Closed-form bounds for a 2×5 ladder in the Hubbard model

The 10 sites have one orbital each, and the 13 bonds are 1–2–3–4–5, 6–7–8–9–10, 1–6, 2–7, 3–8, 4–9 and 5–10. The Hamiltonian is H = −t Σ hᵢⱼ + U Σ nᵢ↑nᵢ↓, where hᵢⱼ = Σσ (c†ᵢσ cⱼσ + h.c.) hops along a bond. Here t = 1 and U = 4, so energies are in units of t.

We bracket E₀, the lowest energy of this finite lattice model with 10 electrons, from the bond graph and its spectrum. Working figures are rounded, while bounds come from interval arithmetic.

Bounds are rounded outwards (lower ones down, upper ones up), and working figures to the nearest. Gaps and percentages come from the printed bounds.

The graph is bipartite, with the five sites 1, 3, 5, 7 and 9 on one sublattice and five on the other, so by Lieb's theorem the ground state has spin 0. Its adjacency matrix A has two zero eigenvalues, and the others are ±x, where y = x² solves y⁴ − 13y³ + 48y² − 52y + 16 = 0. So x = 2.7321, 2, 1 and 0.7321. Dropping the repulsion gives E₀ ≥ −2Σx ≥ −12.929.

At half filling the repulsion equals 2Σ(nᵢ − 1)². Give each site all of its repulsion and half of each hop. Its d neighbours act as one orbital with hopping √d/2, so that star's lowest energy is 1 − √(1 + d). With four of degree 2 and six of degree 3, E₀ ≥ −4×0.7321 − 6×1.0000 = −8.9284.

Langer and Mattis's bound splits H − 10 by spin, into two copies of Tσ + Σsᵢ(nᵢσ − ½), where Tσ is one spin's hopping and sᵢ = 2nᵢ,−σ − 1 = ±1 is conserved. With s the diagonal matrix of those signs, each is at least −½tr√(A² + 1 − (As + sA)). Changing sign on one sublattice reverses only the last term, so by concavity it can be dropped:
E₀ ≥ 10 − tr√(A² + 1) ≈ 10 − 2(2.9094 + 2.2361 + 1.4142 + 1.2393) − 2×1 = −7.5980, and the certified bound is E₀ ≥ −7.598.

For upper bounds, let the two spins fill the negative levels of −A with opposite staggered potentials ±Δ. At Δ = 1.5, with ω = √(x² + Δ²), each eigenvalue ±x contributes −x²/ω to the hopping energy and Δ/ω to the total staggered moment.

x | eigenvalues | ω | x²/ω | Δ/ω
2.7321 | 2 | 3.1168 | 2.3949 | 0.4813
2.0000 | 2 | 2.5000 | 1.6000 | 0.6000
1.0000 | 2 | 1.8028 | 0.5547 | 0.8320
0.7321 | 2 | 1.6691 | 0.3211 | 0.8987
0.0000 | 2 | 1.5000 | 0.0000 | 1.0000

The hopping energy is −9.7414, and the moment per site is m = 0.76240. Each site's double occupancy is (1 − mᵢ²)/4, and uneven moments only lower the total, so this spin-density wave's repulsion is at most 10(1 − m²) ≈ 4.1875, and E₀ ≤ −5.553. A self-consistent unrestricted determinant reaches −5.562, with |n↑ − n↓| = 0.81 (1, 5, 6, 10), 0.75 (2, 4, 7, 9) and 0.73 (3, 8) on the sites in brackets.

A product of singlets puts the two-electron ground state on 1–6, 2–7, 3–8, 4–9 and 5–10 (2 − √8 = −0.8284 each). The other eight bonds average to zero, so E₀ ≤ −4.142.

With the unrestricted determinant, −7.598 ≤ E₀ ≤ −5.562, a gap of 37% of that state's binding energy from separate sites. Redoing the closed-form constructions at other U gives:

U | E₀ ≥ | ≤ spin-density wave | ≤ product of singlets | gap to the best of these
0.5 | −11.979 | −11.737 | −8.827 | 2.1%
1 | −11.127 | −10.570 | −7.807 | 5.3%
2 | −9.688 | −8.437 | −6.180 | 15%
8 | −5.161 | −3.107 | −2.360 | 66%
16 | −3.012 | −1.606 | −1.231 | 88%